Ground state of 4 logarithmic charges on the half-line x > −2 beside 2 fixed charges

4 classical unit charges move on the half-line x > −2, with the pair energy −ln|x − x′|. Each also has the energy U(x) = (1/2)x − ln|x + 2| − ln|x|, from a uniform field, a charge 1 fixed at −2 and a charge 1 fixed at 0. Find the lowest energy E₀, and how many charges lie on each side of 0.

Bounds, including the cost of any other n, are rounded outwards (lower ones down, upper ones up). Gaps come from the printed bounds.

With the order fixed, and the number n of charges left of 0, every term is convex, so the energy lies above its tangent plane and a stationary point is that sector's minimum. Following Stieltjes, let y = Π(x − x_i). The force on x_i from the other mobile charges is y″/(2y′), and must equal U′ = 1/2 − 1/(x + 2) − 1/x. So (x² + 2x)y″ + (−x² + 2x + 4)y′ vanishes at all 4 zeros of y, and is a multiple of y. The leading power fixes the factor as −4x + λ, with λ still free.

Moving −4xy to the left leaves a tridiagonal eigenvalue problem for λ:
1 ↦ 4x
x ↦ 3x² + 2x + 4
x² ↦ 2x³ + 6x² + 12x
x³ ↦ x⁴ + 12x³ + 24x²
x⁴ ↦ 20x⁴ + 40x³
The leading minors of λ minus this matrix, by the three-term recursion, are
λ
λ² − 2λ − 16
λ³ − 8λ² − 40λ + 96
λ⁴ − 20λ³ + 8λ² + 672λ − 384
λ⁵ − 40λ⁴ + 368λ³ + 832λ² − 12224λ + 3840

The last has 5 real roots. Each gives a y with a different n, as isolating its zeros in interval arithmetic shows, so every sector is covered. Σx and E use the unrounded zeros.
λ | Σx | zeros | n | E, at least
−5.338 | 25.338 | 1.183, 3.599, 7.355, 13.2 | 0 | −11.7327
0.322 | 19.678 | −1.401, 2.542, 6.337, 12.2 | 1 | −12.952159
6.422 | 13.578 | −1.61, −0.784, 4.998, 10.975 | 2 | −11.4476
14.328 | 5.672 | −1.728, −1.147, −0.446, 8.993 | 3 | −6.8980
24.267 | −4.267 | −1.802, −1.373, −0.81, −0.282 | 4 | 1.3700
Each sector attains its E, so −12.952159 ≤ E₀ ≤ −12.952158, with n = 1. Any other n costs at least 1.2 more. For n = 1, y ≈ x⁴ − 19.68x³ + 94.90x² − 22.18x − 275.4.

Cluster bounds, for comparison. Averaging over all subsets of m charges, E is 12/(m(m − 1)) times the mean energy of a subset in the weaker field tU, with t = (m − 1)/3. The same equation gives a subset's minimum. The last column is the gap per pair, relative to the unit coupling.
m | t | best positions | minimum | factor | lower bound | gap
2 | 1/3 | −1.349, 8.836 | −2.55036 | 6 | −15.303 | 39%
3 | 2/3 | −1.385, 3.891, 10.999 | −6.92869 | 2 | −13.858 | 15%